A bulk donor with Rashba coupling, in a Zeeman field

In effective atomic units, H = ½p² + 0.2(σ_xp_y − σ_yp_x) − ½σ_z − 1/r, with Pauli matrices σ. Enclose E, the lowest level with J_z = L_z + σ_z/2 = 1/2 and odd parity in z, in the 3D continuum.

Bounds are rounded outwards (lower ones down, upper ones up). Gaps and percentages come from the printed numbers.

Without the attraction, H₀ has the lowest band ½p² − √((0.2p_y)² + (0.2p_x)² + 0.5²). At its minimum the spin lies along the field, and the energy is E₀ = −0.5.

Absorbing the coupling into a matrix gauge field costs at most (0.04 + 0.04)/2, so the diamagnetic inequality in z > 0 gives E ≥ −0.125 − 0.04 − 0.5 = −0.665. Giving 0.46p² to the attraction puts its lowest level in this sector, n = 2, at −0.125/0.92. Then the band of H₀ − 0.46p² starts at −0.5. Together, E ≥ −0.6359. From above, the trial function r e^(−λr) with nℓ, m, spin = 2p, 0, ↑ has ⟨H⟩ = 0.5λ² − 0.5λ − 0.5, and λ = 0.5 gives E ≤ −0.625.

To prove E ≥ ε, show that H − ε has no negative eigenvalue. For a share t of the kinetic energy, write H − ε = [t(p² + λ²)/2 − 1/r] + W. The bracket is diagonal in the Sturmians, which are Coulomb functions with the common exponent λ and ⟨1/r⟩ = 1. Its entries are tλn − 1, with n = radial nodes + ℓ + 1, so only the first few are negative. If W ≥ 0, then W ≥ WP(PWP)⁻¹PW for any projector P (Aronszajn), and with P on a few Sturmians that leaves a finite matrix. For one function φ, with w = ⟨s, Wφ⟩ on each Sturmian s, the determinant changes sign, so that one negative eigenvalue is lifted, if ⟨φ, Wφ⟩ + Σw²/(tλn − 1) < 0. Sturmians left out of a table have w = 0.

Project on one mixture φ = Σ c·s of Sturmians s, at t = 0.71, λ = 0.6 and ε = −0.63. Then the band of H₀ − 0.355p² starts at −0.5. That covers ε + tλ²/2 = −0.5022. With ⟨X⟩ for ⟨s, Xφ⟩ at λ = 0.6,
  w = ⟨s, Wφ⟩ = 0.174·n·c + 0.45⟨1⟩ + 0.2⟨σ_xp_y − σ_yp_x⟩ − 0.5⟨σ_z⟩.
s (nℓ, m, spin) | c | ⟨1⟩ | ⟨σ_xp_y − σ_yp_x⟩ | ⟨σ_z⟩ | w | tλn − 1 | w²/(tλn − 1)
2p, 0, ↑ | 20 | 73.33 | −1.414 | 73.33 | 3.011 | −0.148 | −61.26
3p, 0, ↑ | −4 | −53.333 | 0 | −53.333 | 0.5787 | 0.278 | 1.205
3d, 1, ↓ | 1 | 5.0000 | −28.284 | −5.0000 | −0.3848 | 0.278 | 0.53
4p, 0, ↑ | 0 | 10.54 | 0.4472 | 10.54 | −0.4376 | 0.704 | 0.27
4d, 1, ↓ | 0 | −2.0412 | 6.9282 | 2.0412 | −0.5535 | 0.704 | 0.44
4f, 0, ↑ | 0 | 0 | −1.342 | 0 | −0.2684 | 0.704 | 0.10
Here Σ cw = 57.52 and the last column sums to −58.72. Their total is negative, which lifts the only negative eigenvalue, so E ≥ −0.63.

Now P takes all Sturmians with n ≤ N. The upper bound is Rayleigh–Ritz's in the same shells, with its own λ, and both are checked in interval arithmetic.
N | functions | λ | t | lower | upper | gap/binding | seconds, given λ
2 | 1 | 0.55 | 0.9 | −0.6362 | −0.6250 | 0.087 | 0.009
3 | 3 | 0.65 | 0.61 | −0.62901 | −0.62842 | 0.0046 | 0.009
4 | 6 | 0.65 | 0.6 | −0.628703 | −0.628603 | 7.8e-4 | 0.009
6 | 15 | 0.65 | 0.6 | −0.62862872 | −0.62862781 | 7.1e-6 | 0.009
8 | 28 | 0.65 | 0.6 | −0.628628058 | −0.628628040 | 1.4e-7 | 0.01
The binding energy obeys 0.128628040 ≤ E₀ − E ≤ 0.128628058, and relative gaps use its lower end. The earlier lower bounds fall short of the best upper one by 28% (diamagnetic inequality), 5.7% (shared kinetic energy) and 1.1% (mixture).

Perturbation theory from −1/8 adds −0.5 at first order, and −0.04 (ℓ = 2) at second order. Its total, −0.6650, is below the best lower bound by 28% of the binding energy.

The best Ritz function's moments (uncertified), with the first trial's in brackets, are ⟨1/r⟩ ≈ 0.256 (0.250), ⟨r⟩ ≈ 4.87 (5.00), ⟨σ_xp_y − σ_yp_x⟩ ≈ −0.0375 (0) and ⟨σ_z⟩ ≈ 0.993 (1.00). The weights of ℓ = 1, 2 and 3 are 0.9963, 0.0033 and 3.1e-4.

Varying a factor on the coupling, which leaves E₀ the same:
factor | binding at least | at most
0.3 | 0.12531 | 0.12532
0.7 | 0.12674 | 0.12675
1 | 0.12862 | 0.12863
1.4 | 0.13234 | 0.13235

The sector's lowest level of H + gσ_z is concave in g, and its slope is the mean ⟨σ_z⟩. So the chords between lower bounds at ±g and E ≤ −0.628628040 enclose that mean.
g | lower at g | lower at −g | mean ≥ | ≤
0.1 | −0.529436587 | −0.728068957 | 0.9919 | 0.9945
0.01 | −0.618695395 | −0.638563133 | 0.99326 | 0.99351
0.002 | −0.626641328 | −0.630614884 | 0.993356 | 0.993422